Casimir bounds for Cr₉Ni₄ as a sawtooth chain of 6 triangles

Sites 1, 3, 5…9, 11, 13 are Cr³⁺ (s = 3/2); sites 2, 4, 10, 12 are Ni²⁺ (s = 1). H = Σ J Sᵢ·Sⱼ over 18 bonds (model values, cm⁻¹):
J = 12 on 1–2, 1–3, 2–3, 3–4, 3–5, 4–5, 5–7, 7–9, 9–10, 9–11, 10–11, 11–12, 11–13, 12–13
J = 8 on 5–6, 6–7, 7–8, 8–9
Bound E₀, the lowest of its 2.1×10⁷ energies, by splitting H into solvable pieces.

Bounds are rounded outwards (lower ones down, upper ones up). Gaps, the slack and its shares come from the printed numbers.

If H is a sum of pieces, E₀ is at least the sum of their lowest eigenvalues. S(A) sums the spins on the sites A, so S(A)² = Σ s(s+1) + 2Σ Sᵢ·Sⱼ. Two such spins of sizes a and b, coupled to c (written a ⊗ b → c), have S(A)·S(B) = [c(c+1) − a(a+1) − b(b+1)]/2. Images are under (1 13)(2 12)(3 11)(4 10)(5 9)(6 8).

Minimizing each bond, E₀ ≥ −8×12×1×(3/2 + 1) − 6×12×(3/2)×(3/2 + 1) − 4×8×(3/2)×(3/2 + 1) = −630. That would need S₇·S(5,6,8,9) = −4×3.75 = −15, below its minimum −10.5.

A star is a site with some of its neighbours. A linear program shares the couplings among stars:
  6 S₃·S(1,2,4,5) ≥ −6×(3/2)×(5 + 1) = −54; likewise S₁₁·S(9,10,12,13)
  6 S₅·S(3,4,6,7) ≥ −6×(3/2)×(11/2 + 1) = −58.5; likewise S₉·S(7,8,10,11)
  6 S₇·S(5,6,8,9) ≥ −6×(3/2)×(6 + 1) = −63
  6 S₁·S(2,3) ≥ −6×(3/2)×(5/2 + 1) = −31.5; likewise S₁₃·S(11,12)
  6 S₂·S(1,3) ≥ −6×1×(3 + 1) = −24; likewise S₁₂·S(11,13)
  6 S₄·S(3,5) ≥ −6×1×(3 + 1) = −24; likewise S₁₀·S(9,11)
  2 S₆·S(5,7) ≥ −2×(3/2)×(3 + 1) = −12; likewise S₈·S(7,9)
Pairs in several pieces get their full J: 2×6 = 12 on 1–2, 1–3, 2–3, 3–4, 3–5, 4–5, 5–7; 6 + 2 = 8 on 5–6, 6–7 (and pairs equivalent by symmetry). So E₀ ≥ −2×54 − 2×58.5 − 63 − 2×31.5 − 2×24 − 2×24 − 2×12 = −471. No weights do better: ⟨Sᵢ·Sⱼ⟩ = −2.125 on 1–2, 12–13; −3.125 on 1–3, 11–13; −1.875 on 2–3, 11–12; −1.75 on 3–4, 10–11; −2.25 on 3–5, 4–5, 5–7, 7–9, 9–10, 9–11; −3 on 5–6, 6–7, 7–8, 8–9 obeys all such inequalities at this energy. But it makes S(5,6,7)² = 11.25 + 2×(−2×3 − 2.25) = −5.25, below its minimum 0.75.

Adding triangles:
  6 S(1,2,3)² ≥ 0; likewise S(11,12,13)²
  6 S(3,4,5)² ≥ 0; likewise S(9,10,11)²
  4 S(5,6,7)² ≥ 4×(1/2)×(3/2) = 3; likewise S(7,8,9)²
  4 S₇·S(5,9) ≥ −4×(3/2)×(3 + 1) = −24
Pairs in several pieces get their full J: 8 + 4 = 12 on 5–7 (and pairs equivalent by symmetry). Subtract the squares' s(s+1) terms, 72×3.75 + 24×2 = 318. So E₀ ≥ 2×3 − 24 − 318 = −336.

Any state's mean energy bounds E₀ from above. A collinear state with 3, 7, 11 down frustrates 1–2, 4–5, 5–6, 8–9, 9–10, 12–13 and gives −6×27 − 6×18 + 6×18 = −162. In a coupled state Sᵢ acts as gᵢS(A) (projection theorem), with g = 1 at first. Joining A to B adds the energy K times the product S(A)·S(B), where K = Σ J gᵢgⱼ over the bonds between them:
  Align S(6,9) to 3: g = 1/2.
  Align S(8,11) to 3: g = 1/2.
  S₁₂ with S₁₃, 1 ⊗ 3/2 → 3/2: product (3.75 − 2 − 3.75)/2 = −1, K = 12, energy −12; g scales by (2 − 1)/3.75 = 4/15 and 11/15.
  S₁ with S₂, 3/2 ⊗ 1 → 1/2: product (0.75 − 3.75 − 2)/2 = −2.5, K = 12, energy −30; g scales by (3.75 − 2.5)/0.75 = 5/3 and −2/3.
  S(1,2) with S₃, 1/2 ⊗ 3/2 → 1: product (2 − 0.75 − 3.75)/2 = −1.25, K = 12×(5/3) + 12×(−2/3) = 12, energy −15; g scales by (0.75 − 1.25)/2 = −1/4 and 5/4.
  S(1,2,3) with S₄, 1 ⊗ 1 → 1: product (2 − 2 − 2)/2 = −1, K = 12×(5/4) = 15, energy −15; g scales by 1/2 and 1/2.
  S(1,2,3,4) with S₅, 1 ⊗ 3/2 → 1/2: product (0.75 − 2 − 3.75)/2 = −2.5, K = 12×(5/8) + 12×(1/2) = 13.5, energy −33.75; g scales by (2 − 2.5)/0.75 = −2/3 and 5/3.
  S(1…5) with S₇, 1/2 ⊗ 3/2 → 1: product (2 − 0.75 − 3.75)/2 = −1.25, K = 12×(5/3) = 20, energy −25; g scales by (0.75 − 1.25)/2 = −1/4 and 5/4.
  S(1…5,7) with S(6,9), 1 ⊗ 3 → 2: product (6 − 2 − 12)/2 = −4, K = 8×(−5/12)×(1/2) + 8×(1/2)×(5/4) + 12×(1/2)×(5/4) = 65/6, energy −130/3; g scales by (2 − 4)/6 = −1/3 and 4/3.
  S(1…7,9) with S₁₀, 2 ⊗ 1 → 2: product (6 − 6 − 2)/2 = −1, K = 12×(2/3) = 8, energy −8; g scales by (6 − 1)/6 = 5/6 and 1/6.
  S(1…7,9,10) with S(12,13), 2 ⊗ 3/2 → 7/2: product (15.75 − 6 − 3.75)/2 = 3, K = 0, energy 0; g scales by (6 + 3)/15.75 = 4/7 and 3/7.
  S(1…7,9,10,12,13) with S(8,11), 7/2 ⊗ 3 → 1/2: product (0.75 − 15.75 − 12)/2 = −13.5, K = 8×(−25/126)×(1/2) + 8×(20/63)×(1/2) + 12×(20/63)×(1/2) + 12×(2/21)×(1/2) + 12×(4/35)×(1/2) + 12×(11/35)×(1/2) = 116/21, energy −522/7.
So E₀ ≤ −12 − 30 − 2×15 − 33.75 − 25 − 130/3 − 8 − 522/7 = −21559/84, with S = 1/2.

method | certified E₀ | relative gap to −271.57
18 bonds | ≥ −630.00 | 132%
+ 63 stars | ≥ −471.00 | 73%
+ 6 triangles | ≥ −336.00 | 24%
+ mixtures of S(A)², S(B)², S(A)·S(B) on pairs, ≤ 6 connected sites, stars or bicliques (0.3 s) | ≥ −314.22 | 16%
SDP, ⟨O†O⟩ ≥ 0 for O linear in the spins (42 moments, <0.1 s) | ≥ −338.01 | 24%
SDP, O quadratic (1611 moments, 3 s) | ≥ −284.06 | 4.6%
collinear | ≤ −162.00 | 40%
coupled | ≤ −256.65 | 5.5%
matrix-product state (80 multiplets kept, S = 3/2, 4 s) | ≤ −271.57 | 0

Uncertified ⟨Sᵢ·Sⱼ⟩, averaged over images, in the matrix-product state (coupled state in brackets): −1.00 (−1.75) on 1–2, −2.39 (−2.10) on 1–3, −0.87 (0.03) on 2–3, −0.65 (−0.95) on 3–4, −1.62 (−1.85) on 3–5, −1.26 (−0.96) on 4–5, −1.23 (−0.65) on 5–6, −1.94 (−2.29) on 5–7, −1.15 (−0.58) on 6–7. The last split's slack, −271.57 + 336 = 64.43, divides among its pieces by how far their means in that state (from unrounded correlations) exceed their minima:
piece | mean | minimum | share with images
6 S(3,4,5)² | 14.7 | 0 | 46%
4 S(5,6,7)² | 10.5 | 3 | 23%
6 S(1,2,3)² | 5.8 | 0 | 18%
4 S₇·S(5,9) | −15.6 | −24 | 13%